Bounding an observable with 2-RDM conditions: 5 electrons in 5 orbitals of the ozonide ion with its O1–O2 and O2–O3 bonds stretched to 1.55 Å

The ozonide ion (O₃⁻, SMILES [O]O[O-], with its heavy atoms numbered from the left), with its O1–O2 and O2–O3 bonds stretched from 1.33 to 1.55 Å. It lies in the yz plane. We keep 5 electrons in 5 localized ROHF/cc-pVDZ orbitals of the doublet, and freeze the other 20. Filled in the mean field: 1 = p(O3), 2 = σ(O1–O2–O3). Half filled: 3 = px(O2). Empty: 4 = σ*(O1–O2), 5 = σ*(O2–O3).

H = Σ h_pq E_pq + ½ Σ (pq|rs)(E_pq E_rs − δ_qr E_ps), where E_pq = a_p†a_q + b_p†b_q, and a and b annihilate up and down electrons. Our bounds are for this finite model, defined by these rounded integrals, with h_pq = h_qp, (pq|rs) = (qp|rs) = (rs|pq) and all others zero. All energies are in millihartree.
h11 = −2067, h22 = −2369, h33 = −2165, h44 = −1329, h55 = −2085, h12 = −45, h14 = −39, h24 = 281, h25 = −53, h45 = 19
(11|11) = 771, (11|22) = 377, (11|33) = 332, (11|44) = 242, (11|55) = 633, (22|22) = 613, (22|33) = 592, (22|44) = 510, (22|55) = 510, (33|33) = 728, (33|44) = 479, (33|55) = 479, (44|44) = 707, (44|55) = 328, (55|55) = 707
(12|12) = 10, (13|13) = 3, (14|14) = 6, (15|15) = 33, (23|23) = 24, (24|24) = 118, (25|25) = 118, (34|34) = 19, (35|35) = 19, (45|45) = 10
(11|12) = 6, (11|14) = 44, (11|15) = 2, (11|24) = −41, (11|25) = 134, (11|45) = −8, (22|12) = 3, (22|14) = −5, (22|24) = −87, (22|25) = −87, (22|45) = 25, (33|12) = 3, (33|14) = −4, (33|15) = −2, (33|24) = −119, (33|25) = −119, (33|45) = 25, (44|12) = −15, (44|14) = −31, (44|15) = −1, (44|24) = 70, (44|25) = −83, (44|45) = 3, (55|12) = 7, (55|14) = 28, (55|15) = 1, (55|24) = −83, (55|25) = 70, (55|45) = 3
(12|15) = 16, (12|24) = −10, (12|45) = 3, (14|15) = −1, (14|24) = −11, (14|25) = 15, (14|45) = −1, (15|25) = 1, (15|45) = 3, (23|34) = −12, (23|35) = −12, (24|25) = 36, (24|45) = −19, (25|45) = −19, (34|35) = −2

We want two-sided bounds on A = E42, the one-electron density matrix element between σ(O1–O2–O3) and σ*(O1–O2), in the lowest doublet. Which conditions matter for it? The variational 2-RDM (two-electron reduced density matrix) lower bound, or bootstrap, is a semidefinite program. Its unknowns are the one- and two-body moments (expectation values), and it minimizes ⟨H⟩ under conditions that the true state meets. The moments that it finds, the minimizer, need not be those of any state. They can be taken real, and averaged over spin rotations and the changes of orbitals' signs that leave H unchanged. For an open shell, averaging over rotations makes the program smaller but the bound weaker. We start with the sum rules ⟨N⟩ = 5, ⟨E_pq N⟩ = 5⟨E_pq⟩ and ⟨S²⟩ = ¾, and with ⟨O†O⟩ ≥ 0 for every O that removes two electrons (the P condition), adds two (Q) or moves one (G). To bound A, we minimize ⟨A⟩ or ⟨−A⟩ instead, with the ceiling ⟨H⟩ ≤ −6370.50, which is just above the energy of CI in the configurations 22100, 20120, 20102, 02102, 11111, 21110, 20111, 21101, 12110, 11120, 12101 and 02111. We build several such CI states with the help of the exact eigenvector, and pick one with a small error. At each step we try further conditions, going on to larger ones, up to a limit, if none gains much. We shortlist them by their results, and from that list keep the cheapest that narrows the range at least nine tenths as much as the best. Tables also give the gain in the energy bound.

For orbital 1, say, α1 = a1†a1, β1 = b1†b1, α1′ = 1 − α1, n1 = E11, m1 = 2 − n1, q1 = n1 − 1, S1 is its spin, and s1 and d1 project on single and double occupation. A configuration lists the number of electrons in each orbital. We compare with a trial state, here the lowest doublet eigenvector, at −6370.839. Its main configurations, with their weights rounded down, are 22100 97.2%, 20120 0.69%, 20102 0.65%, 02102 0.44%, 11111 0.25%, 21110 0.15%. Numbers are computed in floating point unless they are called proved. Proved bounds are rounded outwards. Unproved energies and gains can be off by 1 in their last digit, as we round them so that they add up. Working uses the printed numbers, an expectation value given without working uses the unrounded moments, and a 0 may be a small number rounded.

The trial state has ⟨A⟩ = 0.0300. Adding λA to H, made Hermitian, would change its energy by λ⟨A⟩ − ½χλ² to second order, with χ = 1.26 per hartree. So actual states with a small extra energy g can shift ⟨A⟩ by about √(2χg). P, Q and G bound the energy by −6380.562, which is g = 10.062 below the ceiling, and that suggests a range of ±0.1592. Diagonalizing H + λA for all λ shows that actual doublet states within that g shift it by −0.1630 and +0.1546 at most.

Step 1. The range is −0.1245 to 0.1882, a width of 0.3127. We always look at the end that is further from the trial state's value. Here that is the upper end, the minimizer of ⟨−A⟩. We show a few of the moments, rounded, in units of 10⁻⁴. We mostly pick ones that differ a lot from the trial state's, or that A or a test below depends on.
moment | meaning | trial state | minimizer
d5 | σ*(O2–O3) doubly occupied | 112 | 309
m1 | holes in p(O3) | 145 | 943
s3 | px(O2) singly occupied | 10000 | 9643
m1n5 | holes in p(O3) times electrons in σ*(O2–O3) | 217 | 1042
S1·S5 | spin correlation of p(O3) and σ*(O2–O3) | 2 | 71
E42 | an electron from σ(O1–O2–O3) to σ*(O1–O2) | 300 | 1882
E52 | an electron from σ(O1–O2–O3) to σ*(O2–O3) | 298 | 318
Against the trial state, the minimizer changes the terms of H that move no electrons by +38.03. Among the others, it saves most on moving an electron from σ(O1–O2–O3) to σ*(O2–O3) (−13.68), then an electron from σ(O1–O2–O3) to σ*(O1–O2) (−10.94), then a pair from σ(O1–O2–O3) to σ*(O2–O3) (−6.19).

In the first two steps we search separately for broken equations ⟨[H, E_pq]⟩ = 0, and may reserve a numbered test for one of them, even if other kinds of test promise more. To find the other numbered tests, we scan thousands of simple inequalities at the minimizer, and pick a few that it breaks, favouring short ones with a large estimated gain.

(1) An eigenstate's energy doesn't change to first order when σ*(O1–O2) is rotated into σ(O1–O2–O3), so ⟨[H, E24]⟩ = 0. We write out the commutator's largest terms, with the moments as plain numbers, and add the others last.
⟨[H, E24]⟩ = ⟨−794 E42 − 157 E42² + 147 n5 + 226 q3 − 82 m1 − 73.5 m2n5 + 78.5 m2n4 + …⟩ = −794(0.1882) − 157(−0.2117) + 147(0.0686) + 226(0.0348) − 82(0.0943) − 73.5(0.1028) + 78.5(0.0921) + (−21.05) ≈ −127.35, which is impossible.

(2) The spin of p(O3) can couple to σ*(O2–O3) only while that holds one electron, and S1·S5 is −¾ in a singlet and ¼ in a triplet. So S1·S5 ≤ ¼ s5.
⟨¼ s5 − S1·S5⟩ = ¼(68) − 71 = −54, which is impossible. The trial state gives 13.4.

(3) X = α1′ + β1′ − α5 takes integer values, so X(X − 1) ≥ 0.
⟨½X(X − 1)⟩ = ⟨α5 + α1′β1′ − α1′α5 − β1′α5⟩ = 343 + 91 − 237 − 284 = −87, which is impossible. The trial state gives 82.

Erdahl's T1 condition is ⟨O†O + OO†⟩ ≥ 0 for any sum O of products of three annihilators. The three-body terms cancel. T2 is like T1, but for products of a creator followed by two annihilators. Braces limit O to some orbitals. Three sets in braces give the orbitals for each of O's three factors. Doublet or quartet limits O to that spin. We can ask that a few orbitals have a positive reduced density matrix, with only the electron numbers and spins that the other orbitals can complete. Its higher moments are new unknowns, shared with any other condition on those orbitals. The Brillouin conditions are ⟨[H, E_pq]⟩ = 0, which holds in any eigenstate. The stability condition is ⟨[O†, [H, O]]⟩ ≥ 0 for every combination O of the E_pq, which keeps N and S and so can't lower the energy.
A condition's cost is its number of Lagrange multipliers: one for an equation or inequality, and r(r + 1)/2 for each spin block with r rows, which makes 1000 for P, Q and G.
To search for good orbitals for a type of condition, we estimate the gains of many choices for the end that we look at, solve with up to three of the most promising, and list the best for that end. Other candidates may just take the orbitals of a numbered test. In all we solve with 12 conditions, and list 8.
condition | cost | energy gain | least ⟨A⟩ | greatest ⟨A⟩ | width
(1) alone | 1 | 0.000 | −0.0154 | 0.0877 | 0.1031
Brillouin conditions | 10 | 0.000 | −0.0070 | 0.0804 | 0.0874
density matrix of {1,5} | 15 | 0.581 | −0.1221 | 0.1834 | 0.3055
(2) for every choice of orbitals | 20 | 0.172 | −0.1236 | 0.1870 | 0.3106
T1 on {1,2,5} | 37 | 1.744 | −0.1088 | 0.1768 | 0.2856
quartet T2 on {2,4,5}†{1,4,5}{2,4,5} | 171 | 1.274 | −0.1166 | 0.1772 | 0.2938
doublet T2 on {2,4,5}†{3}{2,4,5} | 171 | 1.226 | −0.1175 | 0.1768 | 0.2943
stability condition | 325 | 0.000 | −0.1245 | 0.1882 | 0.3127
The Brillouin conditions close 0% of the energy gap, but 72% of the range. We keep (1) alone.

Step 2. We look at the upper end, the minimizer of ⟨−A⟩.
moment | meaning | trial state | minimizer
m1 | holes in p(O3) | 145 | 1553
q3 | excess electrons in px(O2) | 0 | 689
s3 | px(O2) singly occupied | 10000 | 9297
E42 | an electron from σ(O1–O2–O3) to σ*(O1–O2) | 300 | 877
E52 | an electron from σ(O1–O2–O3) to σ*(O2–O3) | 298 | −15

(4) An eigenstate's energy doesn't change to first order when σ(O1–O2–O3) is rotated into σ*(O2–O3), so ⟨[H, E52]⟩ = 0.
⟨[H, E52]⟩ = ⟨−252 m1 + 157 E52² + 126 m1n5 − 226 q3 − 256 E52m1 − 147 n4 + 126 m1m2 + …⟩ = −252(0.1553) + 157(−0.1935) + 126(0.144) − 226(0.0689) − 256(0.0471) − 147(0.0787) + 126(0.0911) + 16.93 ≈ −62.16, which is impossible.

(5) X = α3 + β3 + α4 − 1 takes integer values, so X(X − 1) ≥ 0.
⟨½X(X − 1)⟩ = ⟨1 − α3 − β3 − α4 + α3β3 + α3α4 + β3α4⟩ = 10000 − 5345 − 5345 − 394 + 696 + 103 + 99 = −186, which is impossible. The trial state gives 0.

We solve with 9 conditions, and list 7.
condition | cost | energy gain | least ⟨A⟩ | greatest ⟨A⟩ | width
(5) alone | 1 | 0.453 | −0.0153 | 0.0836 | 0.0989
(4) alone | 1 | 0.000 | −0.0077 | 0.0813 | 0.0890
Brillouin conditions | 10 | 0.000 | −0.0070 | 0.0804 | 0.0874
density matrix of {3,4} | 15 | 0.453 | −0.0153 | 0.0835 | 0.0988
T1 on {1,3}{1,3}{3,4} | 22 | 0.488 | −0.0153 | 0.0835 | 0.0988
density matrix of {1,2,5} | 103 | 5.478 | 0.0003 | 0.0710 | 0.0707
stability condition | 325 | 0.000 | −0.0154 | 0.0877 | 0.1031
We keep the density matrix of {1,2,5}.

Step 3. We look at the upper end, the minimizer of ⟨−A⟩.
moment | meaning | trial state | minimizer
m1 | holes in p(O3) | 145 | 616
n4 | electrons in σ*(O1–O2) | 225 | 535
q3 | excess electrons in px(O2) | 0 | 176
E42 | an electron from σ(O1–O2–O3) to σ*(O1–O2) | 300 | 710
E42² | a pair from σ(O1–O2–O3) to σ*(O1–O2) | −1654 | −2744

(6) This tests the amplitude for moving an electron from σ(O1–O2–O3) to σ*(O2–O3) with the T1 operators u = a3b3a5, v = a3b3a4 and w = a2a3b3, writing (u,v) for ⟨u†v + vu†⟩.
(u,u) = ⟨α3β3α5 + α3′β3′α5′⟩ = ⟨1 − α3 − β3 − α5 + α3β3 + α3α5 + β3α5⟩ = −32, which is already impossible
(v,v) = ⟨α3β3α4 + α3′β3′α4′⟩ = ⟨1 − α3 − β3 − α4 + α3β3 + α3α4 + β3α4⟩ = 0
(w,w) = ⟨α2α3β3 + α2′α3′β3′⟩ = ⟨α2′ − α2′α3 − α2′β3 + α3β3⟩ = 215
(u,v) = ⟨−a5†a4 + a5†a4α3 + a5†a4β3⟩ = −28
(u,w) = ⟨−a5†a2 + a5†a2α3 + a5†a2β3⟩ = 75
(v,w) = ⟨−a4†a2 + a4†a2α3 + a4†a2β3⟩ = 32
For O = 3u + 2v − w, (O,O) = 9(−32) + 4(0) + 215 + 12(−28) − 6(75) − 4(32) = −987, which is impossible. The trial state gives 0.

(7) An orbital that is empty or doubly occupied acts as a spin ½ (Anderson's pseudospin), which adding a pair flips. W = ¼[(n2 − 1)(n3 − 1) + (E23² + E32²)] is a product of the pseudospins of σ(O1–O2–O3) and px(O2). It is ¼ or −¾ if neither is singly occupied, and otherwise 0. So W ≤ ¼(1 − s3).
⟨¼(1 − s3) − W⟩ = ⟨¼ − ¼ q3 − ¼ s3 + ¼ m2q3 − ½ E32²⟩ = 2500 − ¼(176) − ¼(9811) + ¼(−65) − ½(17) = −21.5, which is impossible. The trial state gives 0.

T2′ extends T2 by letting each of its two squares add its own single annihilators, on any of the same orbitals, to O.
We solve with 13 conditions, and list 9.
condition | cost | energy gain | least ⟨A⟩ | greatest ⟨A⟩ | width
(7) alone | 1 | 0.008 | 0.0003 | 0.0705 | 0.0702
T1 on {3}{3}{2,4,5} | 6 | 0.148 | 0.0004 | 0.0687 | 0.0683
Brillouin conditions | 10 | 0.222 | 0.0075 | 0.0643 | 0.0568
density matrix of {2,3} | 15 | 0.022 | 0.0008 | 0.0705 | 0.0697
T2′ on {2,3} | 81 | 0.001 | 0.0005 | 0.0706 | 0.0701
(6) for every choice of orbitals | 120 | 0.128 | 0.0003 | 0.0689 | 0.0686
T1 on {2,3,4,5} | 220 | 1.365 | 0.0033 | 0.0598 | 0.0565
T1 on {1,2,4,5} | 220 | 2.332 | 0.0075 | 0.0560 | 0.0485
density matrices of {1,4,5}, {2,3,5} and {2,4,5} | 309 | 3.036 | 0.0095 | 0.0520 | 0.0425
We keep the density matrices of {1,4,5}, {2,3,5} and {2,4,5}.

For comparison, we add whole conditions to P, Q and G in place of ours.
condition | cost | energy gap | width | width with the Brillouin conditions too
all of T1 | 875 | 2.943 | 0.1813 | 0.0469
all of T2′ | 10455 | 0.058 | 0.0632 | 0.0145

For the member of the multiplet with Sz = S, which S₊ annihilates, instead of the average over rotations, P, Q and G alone would cost 2795 and leave an energy gap of 6.062.

For the conditions that we kept, the Lagrange multipliers write A and −A as constants plus terms with nonnegative expectation values (sum-of-squares certificates, too long to print). Rounding them and the trial state, checking in exact arithmetic and rounding the result outwards proves 0.0095 ≤ ⟨A⟩ ≤ 0.0521.